Particular solutions in a convex hexagon

The vertices are A(0, 0), B(2, 0), C(5, 1), D(5, 4), E(1, 4) and F(0, 2), anticlockwise. Enclose the lowest eigenvalues of the continuum −∇² with hard walls.

Bounds are rounded outwards (lower ones down, upper ones up), and the relative error ε is rounded up.

In polar coordinates about a corner, with θ = 0 on the next side and continuous across the polygon, write [ν] = J_ν(1.07r) sin νθ. If ν is a multiple of 180°/angle, this vanishes on both adjacent sides. The sum u of the terms below solves −∇²u = 1.07²u exactly, and is fitted to be small on the walls. Every fit starts from an accurate finite-element estimate of the level.

corner | angle | terms | r, θ at (2.5, 2) | value there
A | 90° | −5.27[2] + 1.43[4] | 3.202, 38.7° | −2.28352
B | 161.57° | 1.18[1.114] + 0.83[2.228] − 2.82[3.342] | 2.062, 57.5° | 0.87726
C | 108.43° | −0.68[1.660] − 1.52[3.320] | 2.693, 68.2° | −0.06903
D | 90° | 2[2] | 3.202, 38.7° | 0.91149
E | 116.57° | 1.32[1.544] + 1.24[3.088] | 2.500, 63.4° | 0.59742
F | 153.43° | 1.17[1.173] − 1.52[2.346] − 1.01[3.519] | 2.500, 90.0° | 0.97080

side | u at its midpoint, corner by corner | proved bound on its size along the side
AB | 0.1518 − 0.5057 + 0.6163 − 0.2517 = 0.0107 | 0.015
BC | −0.418 + 0.500 − 0.131 + 0.053 = 0.004 | 0.030
CD | 1.5026 − 0.8884 − 0.4745 − 0.1412 = −0.0015 | 0.030
DE | 0.051 + 0.295 − 0.701 + 0.353 = −0.002 | 0.021
EF | −0.9690 + 0.4430 + 0.4736 + 0.0593 = 0.0069 | 0.0094
FA | −0.3442 + 0.5480 − 0.4982 + 0.3019 = 0.0075 | 0.012

On the disc of radius 1.7 about (2.5, 2), the angular mean of u is 1.004 J₀(1.07r), whose square integrates to 1.004²π×1.7²(J₀² + J₁²), with J₀ = 0.329 and J₁ = 0.582 at the rim. So ‖u‖ ≥ 2.02. Then ε = (wall maximum)√area/‖u‖ ≤ 0.030√17.5/2.02 ≤ 0.063, and Moler–Payne puts a level between 1.07²/(1 ± ε), in [1.07, 1.23]. It is λ₁, since finite elements prove λ₂ ≥ 2.39. Longer sums, with the wavenumber refitted, give:

terms | relative error ε | lower | upper | time
16 | 0.021 | 1.126 | 1.176 | 0.2 s
24 | 0.00090 | 1.1501 | 1.1523 | 0.3 s
32 | 3.0×10⁻⁵ | 1.151176 | 1.151246 | 0.3 s
40 | 1.3×10⁻⁶ | 1.1512091 | 1.1512122 | 0.4 s
48 | 8.2×10⁻⁸ | 1.15121055 | 1.15121074 | 0.5 s

With one corner left out and all 32 terms placed at the others, ε is 0.020 without B (ν = 1.114), 0.019 without F (ν = 1.173), 0.012 without E (ν = 1.544), 0.0065 without C (ν = 1.660), 6.1×10⁻⁵ without D (ν = 2) and 5.7×10⁻⁶ without A (ν = 2).

Higher levels are enclosed in the same way, and numbered by finite-element bounds on their neighbours.

level | the one before ≤ | the next ≥ | ε, 48 terms | enclosure
2 | 1.16 | 3.31 | 1.8×10⁻⁷ | 2.40930837 to 2.40930925
3 | 2.41 | 4.20 | 4.3×10⁻⁷ | 3.3457584 to 3.3457614
4 | 3.35 | 5.01 | 4.8×10⁻⁷ | 4.2604272 to 4.2604314